The Neumann gap of an undecomino

· · A · ·
B C D E F
G H I · ·
· J K · ·

With ∂ψ/∂n = 0 on the boundary of these 11 unit squares, the continuum −∇² has λ₁ = 0. Bound λ₂. Refine the bounds with high-order elements.

Bounds are rounded outwards (lower ones down, upper ones up). Widths come from the printed bounds.

Let m be the mean of ψ on a square. Over adjacent pairs, Σ(m − m′)² ≤ ∫|∇ψ|², and the variance within the squares is at most ∫|∇ψ|²/π². Adding the variances between and within them gives 1/λ₂ ≤ 1/a + 1/π², where a is the gap of the squares' graph Laplacian.

Dropping GH, HI and JK leaves a tree. Join every pair of squares by its path. By Cauchy–Schwarz, 11/a is at most the largest total length of the paths through one link.

link | smaller side | sizes | each side's summed distances to it | total length
CD | BCGHJ | 5, 6 | 6, 7 | 5×6 + 6×6 + 5×7 = 101
BC | BG | 2, 9 | 1, 16 | 2×9 + 9×1 + 2×16 = 59
CH | HJ | 2, 9 | 1, 16 | 2×9 + 9×1 + 2×16 = 59
DE | EF | 2, 9 | 1, 15 | 2×9 + 9×1 + 2×15 = 57
DI | IK | 2, 9 | 1, 15 | 2×9 + 9×1 + 2×15 = 57
BG | G | 1, 10 | 0, 25 | 10 + 25 = 35
HJ | J | 1, 10 | 0, 25 | 10 + 25 = 35
EF | F | 1, 10 | 0, 24 | 10 + 24 = 34
IK | K | 1, 10 | 0, 24 | 10 + 24 = 34
AD | A | 1, 10 | 0, 17 | 10 + 17 = 27

So a ≥ 11/101 and λ₂ ≥ 0.107. The full Laplacian has the diagonal (1, 2, 3, 4, 2, 1, 2, 4, 3, 2, 2). With 0.317 taken off it, the pivots are 0.683, 1.68, 2.09, 1.74, 1.11, −0.219, 0.948, 1.67, 2.73, 1.02, 0.016. Only F's is negative, so a > 0.317 and λ₂ ≥ 0.307. From above, try a bilinear ψ with these corner values:

 ·  ·  7  6  ·  ·
−9 −6  2  8 18 23
−9 −7 −3  5 19 23
−9 −8 −6 −5  ·  ·
 · −8 −8 −7  ·  ·

Summed from A to K, ∫|∇ψ|² = (100 + 40 + 286 + 394 + 886 + 124 + 16 + 82 + 424 + 16 + 30)/6 = 1199/3, ∫ψ² = (1228 + 2182 + 580 + 520 + 6064 + 15562 + 2458 + 1336 + 382 + 2032 + 1536)/36 = 8470/9 and ∫ψ = 1/4. Without its mean, ψ gives λ₂ ≤ 0.425. On triangles of diameter h, Crouzeix–Raviart elements with Liu's correction, and conforming linear ones, give these lower and upper bounds:

h | edges | lower | upper | width/upper | time
1 | 75 | 0.334 | 0.428 | 22% | 5 ms
1/2 | 282 | 0.362 | 0.398 | 9.0% | 9 ms
1/4 | 1092 | 0.372 | 0.387 | 3.9% | 20 ms
1/8 | 4296 | 0.3767 | 0.3820 | 1.4% | 0.1 s (also bounding λ₃ to λ₆)

The finest mesh also proves λ₃ ≥ ρ = 0.882. For a normalized trial state u of energy Λ < ρ and a field σ with div σ = −Λu and σ·n = 0 on the walls, let η² = ∫|σ − ∇u|². Lehmann–Goerisch gives 1/λ₂ ≤ 1/Λ + ρη²/(Λ²(ρ − Λ)).

degree | triangles | η² | lower | upper Λ | width/upper | time
2 | 44 | 0.010 | 0.369 | 0.387 | 4.7% | 9 ms
3 | 140, graded | 0.00013 | 0.37919 | 0.37942 | 0.061% | 20 ms
4 | 236, graded | 3.8×10⁻⁶ | 0.3793197 | 0.37932642 | 0.0018% | 40 ms